Lower bounds from spin-reflection positivity for a 12-site piece of the triangular lattice in the attractive Hubbard model

The sites, with one orbital each, lie on a triangular grid:

   1   2   3
 4   5       6   7
   8   9  10  11  12

The 19 nearest-neighbour bonds are 1–2–3, 4–5, 6–7, 8–9–10–11–12, 1–4, 1–5, 2–5, 3–6, 4–8, 5–8, 5–9, 6–10, 6–11, 7–11 and 7–12. The Hamiltonian is H = −Σ tᵢⱼhᵢⱼ + U Σ nᵢ↑nᵢ↓, where hᵢⱼ = Σσ (c†ᵢσ cⱼσ + h.c.) hops along a bond. The hopping tᵢⱼ is 1.5 on 1–4, and 1 on the other bonds, with U = −1.

E(N) is the lowest energy of this finite lattice model with N electrons. We certify E(6) and its even neighbours.

Bounds are rounded outwards (lower ones down, upper ones up), unless marked ≈. Differences and percentages come from the printed numbers, and errors marked < are rounded up.

Every multiplet of 6 electrons has a state with three of each spin. Its amplitudes form a 220×220 matrix W, indexed by the up and down occupations a and b. H acts as L(W) = TW + WT + D∘W, where T is the one-body operator for three spinless fermions, ∘ multiplies entries and D(a, b) = −a·b. So D is minus a Gram matrix.

Replacing a Hermitian W by |W| can't raise that term and changes no other, so some lowest state has W₀ ⪰ 0 (Lieb). If W ≻ 0 and L(W) ⪰ eW, then E(6) tr(W₀W) = tr(W₀L(W)) ≥ e tr(W₀W). This matrix form of Barta's bound needs only 220×220 factorizations for 48,400 amplitudes. The one-electron levels are −3.499, −3.007, −1.431, −1.097, −0.243, −0.007, 0.770, 1.089, 1.508, 1.731, 1.873 and 2.312. W = 1 has L(W) = 2T − 3, so the lowest three give e ≈ 2×(−7.937) − 3 = −18.874. The best determinant found gives −16.67651 and a converged Lanczos vector −16.77008. Errors below are measured from the latter, as shares of the correlation energy between the two, 0.09357.

The matrix exp(−βT) is a number-projected BCS state, and multiplying its entries by exp(−gD), a Gutzwiller factor, keeps it positive. With tr W² = 1 and δ = 10⁻⁷ added to the diagonal, the largest e and the Rayleigh quotient bracket E(6) (a dash is below −100):

β | g = 0 | g = 0.05 | g = 0.1 | g = 0.2 | g = 0.3
0.3 | [−17.50, −11.8] | [−17.53, −11.6] | [−17.57, −11.3] | [−17.63, −10.7] | [−17.70, −10.1]
0.5 | [−17.15, −14.7] | [−17.18, −14.5] | [−17.22, −14.3] | [−17.29, −13.8] | [−17.35, −13.3]
0.7 | [−20.6, −15.86] | [−17.02, −15.77] | [−17.04, −15.6] | [−17.10, −15.3] | [−17.17, −15.0]
1.5 | [–, −16.57] | [−40, −16.60] | [−19.2, −16.61] | [−16.90, −16.56] | [−16.96, −16.42]
3 | [–, −16.65] | [−52, −16.695] | [−46, −16.719] | [−41, −16.706] | [−37, −16.60]
10 | [–, −16.674] | [–, −16.718] | [–, −16.744] | [−89, −16.736] | [−66, −16.64]

The best lower bound here, at β = 1.5 and g = 0.2, errs by 139%, and the best upper bound, at β = 10 and g = 0.1, by 28%. The latter state's own lower bound is worse than that of W = 1. Lanczos vectors grown from W = 1 needn't be positive, so δ is tuned for their lower bounds.

steps | least eigenvalue of W | δ | E(6) ≥ | error | E(6) ≤ | error
4 | −0.04 | 0.1 | −17.43 | 705% | −14.673 | >1000%
8 | −0.01 | 0.1 | −17.05 | 299% | −16.589 | 194%
12 | −0.01 | 0.3 | −17.29 | 556% | −16.730 | 43%
16 | −6×10⁻⁴ | 0.03 | −17.09 | 342% | −16.7690 | 1.2%
24 | −9×10⁻⁵ | 0.001 | −16.789 | 20% | −16.77004 | 0.043%
32 | −4×10⁻⁶ | 10⁻⁴ | −16.7740 | 4.2% | −16.77008 | <0.02%

After 76 Lanczos steps, W's eigenvalues begin 0.983, 0.141, 0.059, 0.050 and 0.045, and two of the 220 are below 10⁻⁷. With δ = 10⁻⁷ it proves −16.77009 ≤ E(6) ≤ −16.77008, in 0.1 s. Other sectors go the same way.

N | size of W | free electrons | E(N) ≥ | E(N) ≤ | E(N) − E(N − 2)
2 | 12 | −6.998 | −7.1817 | −7.1816 | –
4 | 66 | −13.012 | −13.4649 | −13.4648 | [−6.2833, −6.2831]
6 | 220 | −15.874 | −16.7701 | −16.7700 | [−3.3053, −3.3051]
8 | 495 | −18.068 | −19.5570 | −19.5569 | [−2.7870, −2.7868]
10 | 792 | −18.554 | −20.8789 | −20.8788 | [−1.3220, −1.3218]

So at N = 6 the next pair costs 0.5181 to 0.5185 more than the last, against 0.668 for free electrons.